Which of P, Q, G, T1 and T2 are needed: 8 electrons in 6 orbitals of NiH₂F₂²⁻

NiH₂F₂²⁻, tetrahedral at the metal. Its heavy atoms lie in the xz plane. Bond lengths in Å: Ni–H2 1.52. We keep 8 electrons in 6 localized RHF/def2-SVP orbitals, and freeze the other 42. Filled in the mean field: 1 = d(Ni), 2 = dxz(Ni), 3 = d′(Ni), 4 = σ(Ni–H2). Empty: 5 = dyz(Ni), 6 = outer dx²−y²(Ni). Outer orbitals lie beyond the valence shells.

H = Σ h_pq E_pq + ½ Σ (pq|rs)(E_pq E_rs − δ_qr E_ps), where E_pq = a_p†a_q + b_p†b_q, and a and b annihilate up and down electrons. Our bounds are for this finite model, defined by these rounded integrals, with h_pq = h_qp, (pq|rs) = (qp|rs) = (rs|pq) and all others zero. Repulsion integrals under 4 were replaced by their mean field. All energies are in millihartree.
h11 = −5586, h22 = −5547, h33 = −5461, h44 = −2662, h55 = −5213, h66 = −2492, h13 = 67, h14 = 16, h15 = 8, h16 = 631, h34 = 39, h36 = 957, h45 = 628, h46 = 261, h56 = 10
(11|11) = 1023, (11|22) = 938, (11|33) = 922, (11|44) = 362, (11|55) = 919, (11|66) = 612, (22|22) = 1010, (22|33) = 951, (22|44) = 353, (22|55) = 881, (22|66) = 592, (33|33) = 1000, (33|44) = 350, (33|55) = 866, (33|66) = 611, (44|44) = 537, (44|55) = 360, (44|66) = 356, (55|55) = 902, (55|66) = 579, (66|66) = 490
(12|12) = 39, (13|13) = 45, (14|14) = 5, (15|15) = 20, (16|16) = 54, (23|23) = 27, (24|24) = 4, (25|25) = 35, (26|26) = 11, (34|34) = 4, (35|35) = 41, (36|36) = 91, (45|45) = 32, (46|46) = 29, (56|56) = 16
(11|13) = −5, (11|16) = −144, (11|36) = −184, (11|45) = −117, (11|46) = −41, (22|13) = −24, (22|14) = 5, (22|16) = −123, (22|34) = 5, (22|36) = −189, (22|45) = −111, (22|46) = −31, (33|13) = −4, (33|16) = −125, (33|34) = 6, (33|36) = −206, (33|45) = −108, (33|46) = −34, (44|14) = −9, (44|15) = −4, (44|34) = −18, (44|36) = −9, (44|45) = 29, (44|46) = −49, (44|56) = −12, (55|13) = −4, (55|16) = −124, (55|36) = −168, (55|45) = −112, (55|46) = −39, (66|13) = 19, (66|14) = −5, (66|16) = −51, (66|36) = −79, (66|45) = −48, (66|46) = −41, (66|56) = −4
(12|23) = 10, (12|26) = −10, (13|16) = −11, (13|36) = −7, (13|46) = −4, (14|46) = 7, (16|34) = −4, (16|36) = 57, (16|45) = 24, (23|26) = −9, (24|25) = −7, (34|35) = −8, (34|46) = 6, (35|56) = −10, (36|45) = 31, (45|56) = −4, (46|56) = 4

We want the energy E of the lowest singlet to within 0.15. In which order should the standard conditions be added, and which make others redundant? The variational 2-RDM (two-electron reduced density matrix) lower bound, or bootstrap, is a semidefinite program. Its unknowns are the one- and two-body moments (expectation values), and it minimizes ⟨H⟩ under conditions that the true state meets. The moments that it finds, the minimizer, need not be those of any state. They can be taken real, and averaged over spin rotations and the changes of orbitals' signs that leave H unchanged. They obey the sum rules ⟨N⟩ = 8, ⟨E_pq N⟩ = 8⟨E_pq⟩ and ⟨S²⟩ = 0, with ⟨b_p†a_q S₊⟩ = 0 since S₊ = Σ a_p†b_p annihilates a singlet. The usual conditions are ⟨O†O⟩ ≥ 0 for every O that removes two electrons (the P condition), adds two (Q) or moves one (G), and each splits into a singlet and a triplet block by the spin of O. We start with Q alone. We leave aside doublet T2, which is by far the largest block. At each step we try several further conditions, and keep the cheapest that meets the target, or else the cheapest that gains at least two thirds as much as the best.

For orbital 1, say, α1 = a1†a1, β1 = b1†b1, α1′ = 1 − α1, n1 = E11, m1 = 2 − n1, S1 is its spin, and z1, s1 and d1 project on zero, single and double occupation. A configuration lists the number of electrons in each orbital. The upper bound comes from a trial state, here the lowest singlet eigenvector, at −19714.048. Its main configurations, with their weights rounded down, are 222200 90.5%, 220220 5.1%, 202220 3.4%, 121220 0.17%, 221111 0.16%, 222110 0.11%. Numbers are computed in floating point unless they are called proved. Proved bounds are rounded outwards. Unproved energies and gains can be off by 1 in their last digit, as we round them so that they add up. Working uses the printed numbers, an expectation value given without working uses the unrounded moments, and a 0 may be a small number rounded.

Step 1. Q alone gives −20267.934, which leaves a gap of 553.886. We show a few of the moments, rounded, in units of 10⁻³. We mostly pick ones that differ a lot from the trial state's, or that a test below depends on.
moment | meaning | trial state | minimizer
d6 | outer dx²−y²(Ni) doubly occupied | 2 | 83
m3 | holes in d′(Ni) | 109 | 1284
n5 | electrons in dyz(Ni) | 181 | 1999
n6 | electrons in outer dx²−y²(Ni) | 7 | 1
E63 | an electron from d′(Ni) to outer dx²−y²(Ni) | 8 | −12
E61n6 | an electron from d(Ni) to outer dx²−y²(Ni), times electrons in outer dx²−y²(Ni) | 0 | −799
E63n6 | an electron from d′(Ni) to outer dx²−y²(Ni), times electrons in outer dx²−y²(Ni) | −1 | −1076
Against the trial state, the minimizer changes the terms of H that move no electrons by +91.76. Among the others, it saves most on moving an electron from d′(Ni) to outer dx²−y²(Ni) (−264.60), then an electron from d(Ni) to outer dx²−y²(Ni) (−135.54), then a pair from d′(Ni) to outer dx²−y²(Ni) (−120.80).

To find the numbered tests, we scan thousands of simple inequalities at the minimizer, and pick a few that it breaks, favouring short ones with a large estimated gain.

(1) The spin of outer dx²−y²(Ni) can't pair fully with dxz(Ni) and dyz(Ni) at once. They have spin j ≤ 1, and its product with a spin ½ is at least −(j + 1)/2. So S6·(S2 + S5) ≥ −s6.
⟨s6 + S2·S6 + S5·S6⟩ = −164 + 0 + 0 = −164, which is impossible. The trial state gives 2.6.

(2) This tests the amplitude for moving an electron from d′(Ni) to outer dx²−y²(Ni) with the G operators u = a1†a6, v = a3†a6 and w = β6.
⟨u†u⟩ = ⟨α1′α6⟩ = 0
⟨v†v⟩ = ⟨α3′α6⟩ = 0
⟨w†w⟩ = ⟨β6⟩ = 1
⟨u†v⟩ = ⟨−a3†a1α6⟩ = 0
⟨u†w⟩ = ⟨a6†a1β6⟩ = −399
⟨v†w⟩ = ⟨a6†a3β6⟩ = −538
For O = u + v + w, ⟨O†O⟩ = 0 + 0 + 1 + 2(0) + 2(−399) + 2(−538) = −1873, which is impossible. The trial state gives 8.9.

Erdahl's T1 condition is ⟨O†O + OO†⟩ ≥ 0 for any sum O of products of three annihilators. The three-body terms cancel. T2 is like T1, but for products of a creator followed by two annihilators. Doublet or quartet limits O to that spin.
A condition's cost is its number of Lagrange multipliers: one for an equation or inequality, and r(r + 1)/2 for each spin block with r rows, which makes 2034 for P, Q and G. Its least eigenvalue is that of its matrix at the current minimizer, in the moments' units, with a row for each distinct product of operators. Its gain is the rise in the bound when we add it and solve again.
condition | cost | least eigenvalue | gain
singlet P | 231 | −998 | 496.820
triplet P | 120 | 0 | 0.000
singlet G | 666 | −1996 | 542.189
triplet G | 666 | −998 | 513.023
doublet T1 | 2485 | −998 | 533.333
quartet T1 | 210 | 0 | 0.000
quartet T2 | 4095 | −998 | 464.062
We keep singlet P, and the gap falls to 57.066.

Step 2.
moment | meaning | trial state | minimizer
m4 | holes in σ(Ni–H2) | 6 | 134
n5 | electrons in dyz(Ni) | 181 | 354
m4n6 | holes in σ(Ni–H2) times electrons in outer dx²−y²(Ni) | 3 | 130
S2·S6 | spin correlation of dxz(Ni) and outer dx²−y²(Ni) | 0 | 22
E63 | an electron from d′(Ni) to outer dx²−y²(Ni) | 8 | 84
With K = n5 + n6 electrons excited, ⟨K(K − 1)⟩/⟨K⟩ would be 1 for double excitations alone. It is 1.00 in the trial state and 1.51 in the minimizer, whose excitations come in larger bunches.

(3) This tests the amplitude for moving a pair from d′(Ni) to σ(Ni–H2) with the T1 operators u = a4b4a6 and v = a3b3a6, writing (u,v) for ⟨u†v + vu†⟩.
(u,u) = ⟨α4β4α6 + α4′β4′α6′⟩ = ⟨α6 + α4′β4′ − α4′α6 − β4′α6⟩ = 33 + 8 − 32 − 32 = −23, which is already impossible
(v,v) = ⟨α3β3α6 + α3′β3′α6′⟩ = ⟨α6 + α3′β3′ − α3′α6 − β3′α6⟩ = 33 + 44 − 20 − 21 = 36
(u,v) = ⟨a4†b4†b3a3⟩ = 16
For O = 3u − v, (O,O) = 9(−23) + 36 − 6(16) = −267, which is impossible. The trial state gives 41.

(4) This tests the spins and occupations of dxz(Ni) and outer dx²−y²(Ni) with the G operators u = a2†a6 and v = b2†b6.
⟨u†u⟩ = ⟨α2′α6⟩ = 0
⟨v†v⟩ = ⟨β2′β6⟩ = 0
⟨u†v⟩ = ⟨a2†b6†b2a6⟩ = −15
For O = u + v, ⟨O†O⟩ = 0 + 0 + 2(−15) = −30, which is impossible. The trial state gives 0.2.

condition | cost | least eigenvalue | gain
triplet P | 120 | 0.05 | 0.000
singlet G | 666 | −208 | 54.502
triplet G | 666 | −38 | 16.251
doublet T1 | 2485 | −90 | 49.283
quartet T1 | 210 | 0 | 0.000
quartet T2 | 4095 | −118 | 51.397
We keep singlet G, and the gap falls to 2.564.

Step 3. The unit is now 10⁻⁴.
moment | meaning | trial state | minimizer
d6 | outer dx²−y²(Ni) doubly occupied | 21 | 37
n5 | electrons in dyz(Ni) | 1814 | 2051
z2 | dxz(Ni) empty | 343 | 377
S3·S5 | spin correlation of d′(Ni) and dyz(Ni) | −2 | −47
E61E63 | electrons from d(Ni) to outer dx²−y²(Ni) and from d′(Ni) to outer dx²−y²(Ni) | −379 | −515

(5) This tests the spins and occupations of dxz(Ni) and outer dx²−y²(Ni) with the G operators u = b2†a2 and v = b6†a6.
⟨u†u⟩ = ⟨α2β2′⟩ = ⟨β2′ − α2′β2′⟩ = 366 − 377 = −11, which is already impossible
⟨v†v⟩ = ⟨α6β6′⟩ = ⟨α6 − α6β6⟩ = 39 − 37 = 2
⟨u†v⟩ = ⟨−a2†b6†b2a6⟩ = 13
For O = u − v, ⟨O†O⟩ = −11 + 2 − 2(13) = −35, which is impossible. The trial state gives 13.5.

(6) This tests the spins and occupations of d(Ni), d′(Ni) and outer dx²−y²(Ni) with the T2 operators u = b6†a3a6, v = b6†a1a6 and w = b1†a1a3.
(u,u) = ⟨α3α6β6′ + α3′α6′β6⟩ = ⟨α6 − α3′α6 + α3′β6 − α6β6⟩ = 39 − 23 + 3 − 37 = −18, which is already impossible
(v,v) = ⟨α1α6β6′ + α1′α6′β6⟩ = ⟨α6 − α1′α6 + α1′β6 − α6β6⟩ = 39 − 18 + 11 − 37 = −5, which is already impossible
(w,w) = ⟨α1β1′α3 + α1′β1α3′⟩ = ⟨β1′ − α1′β1′ + α1′α3′ − β1′α3′⟩ = 47 − 8 + 2 − 21 = 20
(u,v) = ⟨a3†a1α6 − a3†a1β6⟩ = −18 − (−4) = −14
(u,w) = ⟨a1†b6†b1a6⟩ = 7
(v,w) = ⟨−a3†b6†b1a6⟩ = −14
For O = 4u + 2v − w, (O,O) = 16(−18) + 4(−5) + 20 + 16(−14) − 8(7) − 4(−14) = −512, which is impossible. The trial state gives 6.7.

condition | cost | least eigenvalue | gain
triplet P | 120 | 0.58 | 0.000
triplet G | 666 | −47 | 1.322
doublet T1 | 2485 | −34 | 1.030
quartet T1 | 210 | 0.03 | 0.000
quartet T2 | 4095 | −66 | 2.117
We keep quartet T2, and the gap falls to 0.447.

Step 4. The unit is now 10⁻⁵.
moment | meaning | trial state | minimizer
m4 | holes in σ(Ni–H2) | 595 | 735
n5 | electrons in dyz(Ni) | 18144 | 18837
m2n6 | holes in dxz(Ni) times electrons in outer dx²−y²(Ni) | 42 | 6
m4n5 | holes in σ(Ni–H2) times electrons in dyz(Ni) | 785 | 1031
E63² | a pair from d′(Ni) to outer dx²−y²(Ni) | −5831 | −6172
Against the trial state, the minimizer changes the terms of H that move no electrons by +0.96. Among the others, it saves most on moving a pair from d′(Ni) to outer dx²−y²(Ni) (−0.31), then a pair from d(Ni) to outer dx²−y²(Ni) (−0.28), then a pair from σ(Ni–H2) to outer dx²−y²(Ni) (−0.23).

(7) This tests the spins and occupations of σ(Ni–H2), dyz(Ni) and outer dx²−y²(Ni) with the T1 operators u = a4a5b6, v = a4b5a6 and w = b4a5a6.
(u,u) = ⟨α4α5β6 + α4′α5′β6′⟩ = ⟨α4′ − α4′α5 − α4′β6 + α5β6⟩ = −3, which is already impossible
(v,v) = ⟨α4β5α6 + α4′β5′α6′⟩ = ⟨α4′ − α4′β5 − α4′α6 + β5α6⟩ = 231
(w,w) = ⟨β4α5α6 + β4′α5′α6′⟩ = ⟨β4′ − β4′α5 − β4′α6 + α5α6⟩ = 207
(u,v) = ⟨−a5†b6†b5a6⟩ = −9
(u,w) = ⟨−a4†b6†b4a6⟩ = 16
(v,w) = ⟨−a4†b5†b4a5⟩ = −219
For O = 2u − v − w, (O,O) = 4(−3) + 231 + 207 − 4(−9) − 4(16) + 2(−219) = −40, which is impossible. The trial state gives 93.

(8) This tests the amplitude for moving two electrons from dxz(Ni) to d(Ni) and outer dx²−y²(Ni) with the G operators u = b2†a6 and v = b1†a2.
⟨u†u⟩ = ⟨β2′α6⟩ = −1, which is already impossible
⟨v†v⟩ = ⟨β1′α2⟩ = ⟨β1′ − β1′α2′⟩ = 286 − 3 = 283
⟨u†v⟩ = ⟨−a6†b1†b2a2⟩ = −25
For O = 12u + v, ⟨O†O⟩ = 144(−1) + 283 + 24(−25) = −461, which is impossible. The trial state gives 1450.

condition | cost | least eigenvalue | gain
triplet P | 120 | 3.4 | 0.000
triplet G | 666 | −12 | 0.029
doublet T1 | 2485 | −23 | 0.038
quartet T1 | 210 | 0.07 | 0.000
The last addition has cut the gain of triplet G from 1.322 to 0.029. We keep triplet G, and the gap falls to 0.418.

Step 5. The unit is now 10⁻⁴.
moment | meaning | trial state | minimizer
d5 | dyz(Ni) doubly occupied | 886 | 912
n5 | electrons in dyz(Ni) | 1814 | 1875
m1n5 | holes in d(Ni) times electrons in dyz(Ni) | 54 | 77
E61² | a pair from d(Ni) to outer dx²−y²(Ni) | −360 | −410
E63² | a pair from d′(Ni) to outer dx²−y²(Ni) | −583 | −615

condition | cost | least eigenvalue | gain
triplet P | 120 | 0.40 | 0.000
doublet T1 | 2485 | −1.2 | 0.023
quartet T1 | 210 | 0.01 | 0.000
We keep doublet T1, and the gap falls to 0.395.

We stop here, at our limit of five steps.

The bound falls short of the target.

T2′ extends T2 by letting each of its two squares add its own single annihilators, on any of the same orbitals, to O.
We are left with singlet Q, triplet Q, singlet P, singlet G, quartet T2, triplet G and doublet T1, which cost 8494 and leave 0.395. For comparison, P, Q and G leave 1.242, and all nine blocks leave 0.395. Adding all of T2′ to those, at a cost of 30201, would leave 0.053.

For the conditions that we kept, the Lagrange multipliers write H as a constant plus terms with nonnegative expectation values (a sum-of-squares certificate, too long to print). Rounding them and the trial state, checking in exact arithmetic and rounding the result outwards proves −19714.443 ≤ E ≤ −19714.047.
Evaluating the certificate in the trial state shows where the remaining gap is, rounded so as to add up: 0.024 in singlet Q, 0.075 in triplet Q, 0.026 in singlet P, 0.155 in singlet G, 0.051 in quartet T2, 0.044 in triplet G and 0.020 in doublet T1.